Extending a lower bound as orbitals are added: the out-of-plane π electrons of the molecule C=C=C=[SiH2] with its C3–Si bond stretched to 2.45 Å

The molecule C₃H₄Si (SMILES C=C=C=[SiH2], with its heavy atoms numbered from the left), with its C3–Si bond stretched from 1.74 to 2.45 Å. Bond lengths in Å: C1–C2 1.31; C2–C3 1.26. We keep 4 electrons in 4 localized RHF/6-31G orbitals, and freeze the other 32. Filled in the mean field: 1 = π(C1–C2–C3), 2 = π(C3–Si). Empty: 3 = π*(C3–Si), 4 = π*(C1–C2).

Let a_p and b_p remove an up and a down electron from orbital p, and E_pq = a_p†a_q + b_p†b_q. Then H = Σ h_pq E_pq + ½ Σ (pq|rs) (E_pq E_rs − δ_qr E_ps) is defined by these rounded integrals, with h_pq = h_qp and (pq|rs) = (qp|rs) = (rs|pq). Any others are set to zero. That can drop small repulsion integrals, apart from their mean field, which we add to h. With that and the rounding, this H is only a model of the active space. Energies are in millihartree.
h11 = −1238, h22 = −858, h33 = −842, h44 = −867, h12 = −41, h13 = 13, h14 = 77, h23 = −109, h24 = 67, h34 = 65
(11|11) = 429, (11|22) = 191, (11|33) = 300, (11|44) = 420, (22|22) = 272, (22|33) = 277, (22|44) = 189, (33|33) = 437, (33|44) = 258, (44|44) = 454
(12|12) = 24, (13|13) = 50, (14|14) = 116, (23|23) = 80, (24|24) = 40, (34|34) = 25
(11|12) = −9, (11|13) = −47, (11|14) = −32, (11|23) = 71, (11|24) = −67, (11|34) = 56, (22|12) = 18, (22|13) = 27, (22|14) = −15, (22|23) = −9, (22|24) = 31, (22|34) = −10, (33|12) = 51, (33|13) = 56, (33|14) = −62, (33|23) = 94, (33|24) = 6, (33|34) = 31, (44|12) = −30, (44|13) = −59, (44|14) = 15, (44|23) = 47, (44|24) = −79, (44|34) = 46
(12|13) = 23, (12|14) = −36, (12|23) = 19, (12|24) = 16, (12|34) = 5, (13|14) = 6, (13|23) = 23, (13|24) = 19, (13|34) = −15, (14|23) = −12, (14|24) = −25, (14|34) = −34, (23|24) = −26, (23|34) = 24, (24|34) = −13

We have numbered the empty orbitals roughly in order of falling occupation, from a preliminary diagonalization of the whole active space. We begin with orbitals 1 to 3, dropping every term of H that has another, and then bring back orbital 4. H, E₀, the operators and the sums over orbitals always refer to the orbitals kept so far.

E₀ is the lowest energy of this finite-basis H for 4 electrons with total spin 0. ⟨H⟩ is linear in the moments γ_pq = ⟨E_pq⟩ and Γ(pq|rs) = ⟨E_pq E_rs⟩ − δ_qr γ_ps, the spin-free one- and two-electron reduced density matrices (RDMs). As H is real, we can take the state to be real, with γ_pq = γ_qp and Γ(pq|rs) = Γ(rs|pq) = Γ(qp|sr). Minimizing ⟨H⟩ over all values of the moments that meet a chosen set of necessary conditions is a semidefinite program, and gives a lower bound (the variational 2-RDM method, or bootstrap).

Our operators are the excitations E_pq, the triplet excitations M_pq = √6 b_p†a_q, the singlet pairs S_pq = b_q a_p + b_p a_q, the triplet pairs T_pq = √6 a_q a_p, the hole pairs S† and T†, and c_p = √2 a_p and c†. The square roots only clear fractions. Averaging a state over all directions of its spin leaves γ and Γ unchanged, so we always do so, for trial states too. Then γ and Γ determine the averages of our operators' products. Normal ordering gives
⟨E_pq†E_rs⟩ = δ_pr γ_qs + Γ(qp|rs)
⟨S_pq†S_rs⟩ = Γ(pr|qs) + Γ(ps|qr)
⟨T_pq†T_rs⟩ = Γ(pr|qs) − Γ(ps|qr)
For holes, add 2δ_pq w_rs + 2δ_rs w_pq − δ_ps w_rq − δ_rq w_ps to each Γ(pq|rs), where w = δ − γ.

The N-representability conditions that we impose are:
- Sum rules, two for the number of electrons and one for the total spin: Σ γ_pp = 4, Σ_r Γ(pq|rr) = 3γ_pq and Σ_r Γ(pr|rq) = 0.
- Box bounds: 0 ≤ γ_pp ≤ 2, 0 ≤ Γ(pp|qq) ≤ 4, and any other γ is within ±1 and Γ within ±2.
- ⟨A†A⟩ ≥ 0 for each single operator A above.
- The square O†O has ⟨O†O⟩ ≥ 0 for every real combination O of the operators in a chosen basis, so that their moment matrix ⟨A†B⟩ is positive semidefinite. It has a block for each type of operator, and the constant 1 counts as type E. Complete blocks give the P (S, T), Q (S†, T†) and G (E, M) conditions. With only two holes, as at the start, Q alone would already be exact.

This H is small enough to diagonalize, so we do that first. To make a trial state, we take the main kets of the exact lowest state, and optimize and round their amplitudes. This trial state, which we don't normalize, gives an upper bound. In its kets, pq creates the singlet pair a_p†b_q† + a_q†b_p†, and pp creates a_p†b_p†.
ψ = 200|11 22⟩ − 30|11 33⟩ + 9|11 23⟩ + 9|12 33⟩ − 9|22 33⟩
Its energy is U ≈ −2791.479, and its correlation energy, counted from its first ket, is 16.5. The orbitals hold 1.99, 1.95 and 0.06 electrons. By the gap we mean U minus the lower bound, and by a gain or loss a rise or fall of the lower bound. We also solve with complete blocks beforehand, and use that bound and E₀ to judge our progress and decide when to stop.

We start with these operators in the basis:
Complete blocks: E, M, S†, T†
The bound is then −2791.487.

At each step we look for single operators or small groups that would rule out the current minimizer, and shortlist them, mainly by cheap estimates that use ψ. We try each candidate by solving again, and keep the one that raises the bound most per operator. Those that we show or work through are picked afterwards: the winner, and a sample that favours large gains and violations. Choices are made before rounding, and ties or very near ties are broken arbitrarily. Gains, losses and computed bounds follow from the rounded gaps, so a very small gain or loss shows as zero. Moments, matrix entries, weights and other diagnostics are each rounded from unrounded values, so they can disagree in the last digits, or show as zero when small. Numbers are computed in floating point unless they are called proved. Proved bounds are rounded outwards, and the windows between them come from the printed numbers, as do percentages. By the minimizer we mean the optimal moments, taken near their analytic centre if they aren't unique.

We add nothing here, and accept this gap against the 0.008 that complete blocks would leave. We try removing each operator in turn, and drop 17 that add little. We keep these, with a gap of 0.008:
Block M: all but M11
Block S†: S11†, S22†, S33†

The sum-of-squares certificate for the conditions that we chose, rounded to rational numbers and verified in exact arithmetic, proves E₀ ≥ −2791.488.

With the trial state, we have proved −2791.488 ≤ E₀ ≤ −2791.479, a window of 0.009, or 0.055% of ψ's correlation energy. Our earlier diagonalization gave E₀ ≈ −2791.487, so the lower bound is off by 0.001 and the upper by 0.008.

Now bring back orbital 4, π*(C1–C2). That can lower E₀, so the last lower bound need not hold.

As before, we first diagonalize H, solve with complete blocks, and make a trial state:
ψ = 100|11 22⟩ − 29|11 33⟩ + 21|11 34⟩ − 16|11 44⟩ − 15|22 44⟩ + 13|11 23⟩ − 12|11 24⟩ − 11|12 44⟩ − 9|13 24⟩ + 6|33 44⟩ + 4|12 33⟩ − 3|14 23⟩ − 3|22 33⟩ − 3|23 44⟩
Its energy is U ≈ −2848.938, and its correlation energy, counted from its first ket, is 74. The orbitals hold 1.92, 1.61, 0.25 and 0.22 electrons.

With the basis that we have, the bound is −6899.

No operator in the basis acts on the new orbital yet. So for as long as box bounds account for over 30% of the gap, we try whole classes of operators that do, and keep the class that gains most per operator if it closes at least a fifth of the gap. The gap is 4050.
The off-diagonal moments that lower the minimizer's energy most, relative to ψ, are Γ(24|44) = 2 (0.03 in ψ; coefficient −158 in ⟨H⟩, counting every term with this moment), Γ(11|24) = 2 (−0.22 in ψ; coefficient −134 in ⟨H⟩), Γ(14|33) = 2 (0.00 in ψ; coefficient −124 in ⟨H⟩) and Γ(13|44) = 2 (0.04 in ψ; coefficient −118 in ⟨H⟩).
add | gain
E14, E24, E34 | 118
E14, E24, E34, E41, E42, E43, E44 | 1285
E41, E42, E43 | 67
M14, M24, M34 | 2463
M14, M24, M34, M41, M42, M43, M44 | 3593
M41, M42, M43 | 2020
S14, S24, S34, S44 | 927
S14†, S24†, S34†, S44† | 1662
T14, T24, T34 | 72
T14†, T24†, T34† | 9
We keep M14, M24 and M34.

The dual solution is a certificate: it writes ⟨H⟩ as the bound plus nonnegative terms, such as weighted squares. A term's slack is its value in ψ, so the slacks add up to the gap and show where the bound, or ψ, falls short. In a tight certificate, an operator's square can therefore have a large weight only if the operator nearly annihilates ψ. A certificate's split into squares isn't unique, so squares that we quote in different places can come from different splits.

The gap is 1587.
Terms with most slack, taking at most one from each block: 116(2 + Γ(14|14)) has 202; 219(1 + γ34) has 180.
Off the diagonal, the energy is lowered most by Γ(24|44) = 1.42 (0.03 in ψ; coefficient −158 in ⟨H⟩), Γ(14|14) = −2 (−0.26 in ψ; coefficient 116 in ⟨H⟩), Γ(11|34) = −2 (−0.34 in ψ; coefficient 112 in ⟨H⟩) and Γ(14|33) = 1.45 (0.00 in ψ; coefficient −124 in ⟨H⟩).
add | gain
E14, E24, E34 | 51
E14, E24, E34, E41, E42, E43, E44 | 683
E41, E42, E43 | 56
M41, M42, M43 | 844
M41, M42, M43, M44 | 1130
S14, S24, S34, S44 | 309
S14†, S24†, S34†, S44† | 883
T14, T24, T34 | 97
T14†, T24†, T34† | 91
We keep M41, M42, M43 and M44.

The gap is 457.
Slack in each block or other part of the certificate, leaving out any that rounds to zero: box bounds 144, single operators 6, M 215, S† 92.
Terms with most slack: 72(2 + Γ(13|24)) has 126; the square of M23 + 0.82 M22 + 0.73 M41 − 0.71 M14 + … with weight 28 has 103; the square of S33† + 0.88 S22† + 0.69 S11† with weight 42 has 92.
Off the diagonal, the energy is lowered most by Γ(11|34) = −1.78 (−0.34 in ψ; coefficient 112 in ⟨H⟩), Γ(12|33) = −1.53 (0.00 in ψ; coefficient 102 in ⟨H⟩), Γ(14|33) = 0.97 (0.00 in ψ; coefficient −124 in ⟨H⟩) and Γ(13|44) = 0.98 (0.04 in ψ; coefficient −118 in ⟨H⟩).
add | gain
E14, E24, E34 | 6
E14, E24, E34, E41, E42, E43, E44 | 8
E41, E42, E43 | 6
S14, S24, S34, S44 | 132
S14†, S24†, S34†, S44† | 233
T14, T24, T34 | 127
T14†, T24†, T34† | 136
We keep S14†, S24†, S34† and S44†.

If a square averages to −v at the minimizer, forcing it up to zero should raise the bound by about kv²/2, where k is its stiffness. A new operator often gains more than that, since it allows other squares too. One extra solve gives the stiffness of every square: 1/k = gᵀ(∇²Φ)⁻¹g, where g is the gradient of that average with respect to the independent moments, and Φ = −μ Σ log det is the interior-point solver's barrier, summed over the blocks and scalar inequalities, at the central path's point with μ = gap/200.

Step 1. The gap is 224.2. We try 22 candidates, and show 10.
Terms with most slack: the square of M14 − 0.91 M22 + 0.85 M34 + 0.75 M13 + … with weight 21 has 96; the square of S11† + 0.64 S44† + 0.61 S33† + 0.58 S22† + … with weight 43 has 52.
(a) The minimizer has γ33 = 0.77 (0.25 in ψ) and Γ(22|34) = 0.66 (−0.04 in ψ; coefficient −20 in ⟨H⟩). For A = T23† and B = T24†,
⟨A†A⟩ = 6 − 3γ22 − 3γ33 + Γ(22|33) − Γ(23|32) = 0
⟨A†B⟩ = −3γ34 + Γ(22|34) − Γ(23|42) = 1.73, ⟨B†B⟩ = 6 − 3γ22 − 3γ44 + Γ(22|44) − Γ(24|42) = 0.89
So O = A − 0.8B has ⟨O†O⟩ = −2.2, against 0.10 in ψ.
Adding T23† and T24† would give the enlarged matrix the lowest eigenvalue −1.3, whose eigenvector's square has stiffness 88, which suggests a gain of 74. They gain 55.1.
(b) The minimizer has Γ(22|34) = 0.66 (−0.04 in ψ; coefficient −20 in ⟨H⟩) and γ33 = 0.77 (0.25 in ψ). For A = S23†, B = S22† and C = S24†,
⟨A†A⟩ = 2 − γ22 − γ33 + Γ(22|33) + Γ(23|32) = 0.14
⟨A†B⟩ = −2γ23 + 2Γ(22|23) = 0.72, ⟨B†B⟩ = 4 − 4γ22 + 2Γ(22|22) = 1.04
⟨A†C⟩ = −γ34 + Γ(22|34) + Γ(23|42) = 0.41, ⟨B†C⟩ = −2γ24 + 2Γ(22|24) = −0.50, ⟨C†C⟩ = 2 − γ22 − γ44 + Γ(22|44) + Γ(24|42) = 0.54
So O = A − 0.6B − 0.6C has ⟨O†O⟩ = −1.0, against 0.02 in ψ.
Adding S23† would give eigenvalue −0.65 and stiffness 640, so we expect 135. It gains 73.6.
(c) The minimizer has Γ(12|34) = −1.15 (−0.15 in ψ; coefficient 10 in ⟨H⟩), γ11 = 1.31 (1.92 in ψ), γ44 = 0.69, Γ(12|21) = −0.96 and Γ(34|43) = −0.38. For O = E21 + E34,
⟨O†O⟩ = [γ11 + Γ(12|21)] + [γ44 + Γ(34|43)] + 2Γ(12|34) = 0.35 + 0.31 − 2.30 = −1.64, against 0.39 in ψ.
Adding E21 and E34 would give eigenvalue −0.82 and stiffness 120, so we expect 40. They gain 27.7.
Gains from other candidates: E12 and E43 → 28.5; E23, E24 and E31 → 44.7; S13 and S14 → 37.1; S13† → 25.8; T13 and T14 → 55.1; T23 and T24 → 24.2; T13† and T24† → 19.4.
We keep S23†, which puts a singlet pair into π(C3–Si) and π*(C3–Si). The new certificate has S23† in the square of S23† − 0.62 S24† − 0.56 S22† − 0.26 S14† + …, with weight 85, and its cross terms with S23† supply 106 of the coefficient 130 of γ34 in ⟨H⟩.

Step 2. The gap is 150.6. We try 22 candidates, and show 7.
Off the diagonal, the energy is lowered most by Γ(11|34) = −1.00 (−0.34 in ψ; coefficient 112 in ⟨H⟩), Γ(12|33) = −0.62 (0.00 in ψ; coefficient 102 in ⟨H⟩), Γ(14|33) = 0.41 (0.00 in ψ; coefficient −124 in ⟨H⟩) and Γ(13|24) = −1.48 (−0.24 in ψ; coefficient 38 in ⟨H⟩).
add | lowest eigenvector of the enlarged matrix | eigenvalue −v | eigenvector's square in ψ | k | kv²/2 | gain
E23, E24, E31 | 0.7 E24 + 0.6 E31 + 0.4 E23 | −1.0 | 0.37 | 100 | 50 | 44.4
S13, S14 | 0.8 S14 + 0.7 S13 | −0.32 | 0.002 | 840 | 43 | 26.9
S12† | 0.8 S12† + 0.4 S33† − 0.3 S14† + 0.2 S22† + … | −0.37 | 0.29 | 170 | 12 | 11.0
S13† | 0.7 S13† + 0.5 S14† + 0.3 S23† − 0.2 S11† + … | −0.31 | 0.052 | 570 | 27 | 26.2
T13, T14 | 0.8 T14 + 0.6 T13 | −1.0 | 0.06 | 87 | 44 | 32.7
T14, T23 | 0.7 T23 − 0.7 T14 | −0.90 | 0.28 | 41 | 17 | 16.2
T23†, T24† | 0.8 T23† − 0.6 T24† | −1.0 | 0.06 | 87 | 44 | 32.7
We keep S13†, which puts a singlet pair into π(C1–C2–C3) and π*(C3–Si).

Step 3. The gap is 124.4. We try 22 candidates, and show 9.
Terms with most slack: the square of M14 + 0.84 M13 + 0.65 M34 − 0.55 M22 + … with weight 48 has 66; the square of S11† + 0.89 S14† − 0.86 S24† + 0.78 S23† + … with weight 22 has 20.
add | eigenvector | −v | in ψ | k | kv²/2 | gain
E23, E24, E31 | 0.8 E24 + 0.5 E31 + 0.4 E23 | −0.80 | 0.29 | 100 | 32 | 37.8
E23, E24, E31, E41 | 0.7 E24 + 0.5 E23 + 0.5 E31 − 0.4 E41 | −1.1 | 0.30 | 73 | 44 | 52.3
S13, S14 | 0.8 S14 + 0.5 S13 | −0.13 | 0.002 | 950 | 8.0 | 6.0
S12† | 0.7 S12† − 0.5 S14† − 0.3 S11† − 0.3 S44† + … | −0.12 | 0.15 | 220 | 1.6 | 3.3
T13, T14 | 0.8 T14 + 0.6 T13 | −0.88 | 0.064 | 90 | 35 | 25.7
T14, T24 | 0.8 T14 − 0.6 T24 | −0.48 | 0.18 | 71 | 8.2 | 7.5
T14, T34 | 0.8 T14 − 0.5 T34 | −0.24 | 0.30 | 61 | 1.8 | 1.8
T14†, T23† | 0.7 T14† − 0.7 T23† | −0.57 | 0.27 | 52 | 8.4 | 11.9
T23†, T24† | 0.8 T23† − 0.6 T24† | −0.88 | 0.064 | 90 | 35 | 25.7
We keep E23, E24, E31 and E41. The new certificate has E41 in the square of E24 + 0.76 E23 + 0.41 E31 − 0.34 E41, with weight 45, and its cross terms with E41 supply −23 of the coefficient −24 of Γ(14|23) in ⟨H⟩.

Step 4. The gap is 72.1. We try 22 candidates, and show 7.
(a) The minimizer has Γ(12|24) = 0.35 (0.07 in ψ; coefficient 32 in ⟨H⟩) and Γ(12|23) = 0.29 (0.00 in ψ; coefficient 38 in ⟨H⟩). For A = E21, B = E24 and C = E23,
⟨A†A⟩ = γ11 + Γ(12|21) = 0.46
⟨A†B⟩ = γ14 + Γ(12|24) = 0.32, ⟨B†B⟩ = γ44 + Γ(24|42) = 0.49
⟨A†C⟩ = γ13 + Γ(12|23) = 0.33, ⟨B†C⟩ = γ34 + Γ(23|42) = −0.36, ⟨C†C⟩ = γ33 + Γ(23|32) = 0.70
So O = A − B − 0.8C has ⟨O†O⟩ = −0.35, against 0.35 in ψ.
Adding E21 would give eigenvalue −0.21 and stiffness 93, so we expect 2.1. It gains 3.4.
(b) The minimizer has Γ(11|22) = 2.30 (3.11 in ψ) and Γ(11|24) = −0.05 (−0.22 in ψ; coefficient −134 in ⟨H⟩). For A = S12†, B = S14† and C = S44†,
⟨A†A⟩ = 2 − γ11 − γ22 + Γ(11|22) + Γ(12|21) = 0.13
⟨A†B⟩ = −γ24 + Γ(11|24) + Γ(12|41) = 0.18, ⟨B†B⟩ = 2 − γ11 − γ44 + Γ(11|44) + Γ(14|41) = 0.10
⟨A†C⟩ = 2Γ(14|24) = 0.41, ⟨B†C⟩ = −2γ14 + 2Γ(14|44) = −0.10, ⟨C†C⟩ = 4 − 4γ44 + 2Γ(44|44) = 2.35
So O = A − 0.9B − 0.2C has ⟨O†O⟩ = −0.22, against 0.069 in ψ.
Adding S12† would give eigenvalue −0.19 and stiffness 370, so we expect 6.7. It gains 7.0.
Gains from other candidates: E13 → 1.7; E13 and E44 → 5.9; E22, E33 and E44 → 13.0; E33 and E44 → 12.3; T14, T23 and T24 → 5.0.
We keep S12†, which puts a singlet pair into π(C1–C2–C3) and π(C3–Si). To see why S12† and S44† go together, note that S12†|12 44⟩ = −S44†|11 22⟩. These kets have amplitudes −11 and 100 in ψ, so they cancel in S12† − 0.11 S44†. Its square averages to 0.036 in ψ, against 0.069 for S12† alone. The new certificate has S12† in the square of S12† − S14† + 0.26 S13† − 0.22 S44† + …, with weight 33, and its cross terms with S12† supply −66 of the coefficient −134 of Γ(11|24) in ⟨H⟩.

Step 5. The gap is 65.1. We try 22 candidates, and show 8.
Terms with most slack: the square of M34 + 0.64 M14 − 0.63 M44 − 0.45 M43 + … with weight 33 has 17; the square of S11† + 0.69 S14† + 0.5 S44† + 0.48 S33† + … with weight 31 has 13; the square of E24 + 0.85 E23 + 0.47 E31 − 0.4 E41 with weight 41 has 10.
(a) The minimizer has Γ(13|42) = −0.20 (0.03 in ψ; coefficient 38 in ⟨H⟩) and Γ(12|43) = 0.21 (−0.01 in ψ; coefficient 10 in ⟨H⟩). For A = T23, B = T14 and C = T24,
⟨A†A⟩ = Γ(22|33) − Γ(23|32) = 0
⟨A†B⟩ = Γ(12|43) − Γ(13|42) = 0.42, ⟨B†B⟩ = Γ(11|44) − Γ(14|41) = 0.61
⟨A†C⟩ = Γ(22|34) − Γ(23|42) = 0.00, ⟨B†C⟩ = Γ(12|44) − Γ(14|42) = 0.56, ⟨C†C⟩ = Γ(22|44) − Γ(24|42) = 0.27
So O = A − 0.9B + 0.8C has ⟨O†O⟩ = −0.90, against 0.28 in ψ.
Adding T14, T23 and T24 would give eigenvalue −0.37 and stiffness 55, so we expect 3.8. They gain 4.7.
(b) The minimizer has Γ(33|44) = 0.55 (0.10 in ψ) and Γ(24|33) = −0.17 (0.04 in ψ; coefficient 12 in ⟨H⟩). For A = E44, B = E33, C = E24 and D = E31,
⟨A†A⟩ = γ44 + Γ(44|44) = 0.59
⟨A†B⟩ = Γ(33|44) = 0.55, ⟨B†B⟩ = γ33 + Γ(33|33) = 0.68
⟨A†C⟩ = Γ(24|44) = 0.17, ⟨B†C⟩ = Γ(24|33) = −0.17, ⟨C†C⟩ = γ44 + Γ(24|42) = 0.57
⟨A†D⟩ = Γ(13|44) = 0.24, ⟨B†D⟩ = γ13 + Γ(13|33) = −0.05, ⟨C†D⟩ = Γ(13|24) = −0.50, ⟨D†D⟩ = γ11 + Γ(13|31) = 1.47
So O = A − 0.9B − 0.8C − 0.4D has ⟨O†O⟩ = −0.31, against 0.72 in ψ.
Adding E33 and E44 would give eigenvalue −0.31 and stiffness 220, so we expect 11. They gain 11.1, and separately they gain 4.3 and 4.1.
Gains from other candidates: E13, E33 and E44 → 14.1; E32 → 0.7; E33 → 4.3; E34 → 0.3; E44 → 4.1; T13†, T14† and T23† → 4.7.
We keep E33 and E44.

Step 6. The gap is 54.0. We try 22 candidates, and show 9.
Slack by part: single operators 2, E 12, M 26, S† 14.
Off the diagonal, the energy is lowered most by Γ(12|33) = −0.29 (0.00 in ψ; coefficient 102 in ⟨H⟩), Γ(12|44) = 0.41 (0.14 in ψ; coefficient −60 in ⟨H⟩), Γ(14|14) = −0.39 (−0.26 in ψ; coefficient 116 in ⟨H⟩) and Γ(11|34) = −0.47 (−0.34 in ψ; coefficient 112 in ⟨H⟩).
add | eigenvector | −v | in ψ | k | kv²/2 | gain
E12 | 0.7 E12 − 0.6 E44 + 0.5 E33 − 0.07 E23 + … | −0.41 | 0.083 | 110 | 9.2 | 12.9
E13 | 0.6 E13 − 0.5 E44 + 0.4 E33 + 0.3 E24 + … | −0.14 | 0.18 | 190 | 1.9 | 3.0
E14 | 0.7 E14 − 0.6 E23 + 0.3 E41 − 0.2 E33 + … | −0.021 | 0.11 | 250 | 0.1 | 0.1
E21 | 0.6 E44 − 0.6 E21 − 0.5 E33 − 0.1 E31 + … | −0.32 | 0.21 | 100 | 5.1 | 6.7
T13, T23 | 0.9 T23 + 0.4 T13 | −0.25 | 0.19 | 100 | 3.1 | 5.7
T14, T24, T34 | 0.7 T24 − 0.6 T14 + 0.3 T34 | −0.44 | 0.093 | 56 | 5.4 | 6.9
T12†, T13†, T23† | 0.7 T13† + 0.6 T23† − 0.3 T12† | −0.44 | 0.093 | 56 | 5.4 | 6.9
T13†, T14†, T23† | 0.7 T23† + 0.6 T13† − 0.4 T14† | −0.39 | 0.13 | 59 | 4.5 | 5.0
T13†, T23† | 0.7 T13† + 0.7 T23† | −0.32 | 0.12 | 50 | 2.6 | 2.9
We keep E12, which moves an electron from π(C3–Si) to π(C1–C2–C3).

Step 7. The gap is 41.1. We try 22 candidates.
As a check, we then solve for each operator not yet in block E, with these gains: the constant → 0.2; E11 → 0.3; E13 → 10.2; E14 → 1.9; E21 → 1.0; E22 → 1.8; E32 → 0.8; E34 → 1.8; E42 → 0.2; E43 → 1.3.
The best of these is also the best of our candidates. We keep E13, which moves an electron from π*(C3–Si) to π(C1–C2–C3). Since E13 puts an electron into the nearly full π(C1–C2–C3), it nearly annihilates ψ, and its square averages to only 0.044 there. The new certificate has E13 in the square of E24 + 0.94 E12 − 0.88 E44 + 0.54 E13 + …, with weight 40, and its cross terms with E13 supply −38 of the coefficient −118 of Γ(13|44) in ⟨H⟩.

In tables, O combines the new operators, and perhaps some already in the basis, so that its square has a negative average at the minimizer.

Steps 8 to 10, showing only what we keep:
step | gap | add | O | ⟨O†O⟩ | in ψ | gain
8 | 30.9 | E14 | E14 − 0.7 E23 + 0.3 E41 | −0.16 | 0.15 | 5.3
9 | 25.57 | E11, E22 | E33 + 0.9 E12 − 0.9 E44 − 0.7 E11 + 0.7 E22 | −0.45 | 0.20 | 9.41
10 | 16.16 | E43 | E43 + 0.9 E44 − 0.7 E33 + 0.6 E11 − 0.6 E22 | −0.14 | 0.044 | 2.46

With 26 operators added, the gap is 13.70. We stop here to keep the program small. We try removing each operator in turn, but drop none.

The sum-of-squares certificate for the conditions that we chose, rounded to rational numbers and verified in exact arithmetic, proves E₀ ≥ −2862.65. These are some of its main squares:
weight | operator | slack
110 | E14 − 0.38 E23 − 0.34 E24 + 0.26 E41 + … | 2.0
53 | S23† − 0.68 S24† − 0.67 S22† + 0.3 S12† + … | 0.2
51 | E12 − 0.94 E44 + 0.89 E33 + 0.65 E24 + … | 2.4
24 | S22† + 0.71 S11† + 0.4 S33† − 0.39 S34† + … | 1.6
23 | M23 + 0.8 M24 + 0.43 M12 − 0.34 M33 + … | 2.2
Note that E14|22 44⟩ = E41|11 22⟩. These kets have amplitudes −15 and 100 in ψ, so they cancel in E14 + 0.15 E41. Its square averages to 0.022 in ψ, against 0.061 for E14 alone.
Note that S22†|11 33⟩ = S33†|11 22⟩. These kets have amplitudes −29 and 100 in ψ, so they cancel in S22† + 0.29 S33†. Its square averages to 0.36 in ψ, against 0.60 for S22† alone.
The operator M23 + 1.1 M24 takes an electron from the combination of orbitals φ3 + 1.1φ4 (where φ_p is orbital p), which holds only 0.06 electrons. So its square averages to only 0.089 in ψ, against 0.63 for M23 alone.

With the trial state, we have proved −2862.65 ≤ E₀ ≤ −2848.93, a window of 13.72, or 19% of ψ's correlation energy. Our earlier diagonalization gave E₀ ≈ −2849.50, so the lower bound is off by 13.15 and the upper by 0.57.

Here is a summary, with the gaps that complete blocks would leave, alone and with the T1 and T2 conditions (⟨O†O + OO†⟩ ≥ 0 for every cubic O):
orbitals | operators kept | gap | with P, Q and G | with T1 and T2 too
3 | 11 | 0.008 | 0.008 | 0.008
4 | 37 | 13.70 | 2.436 | 0.558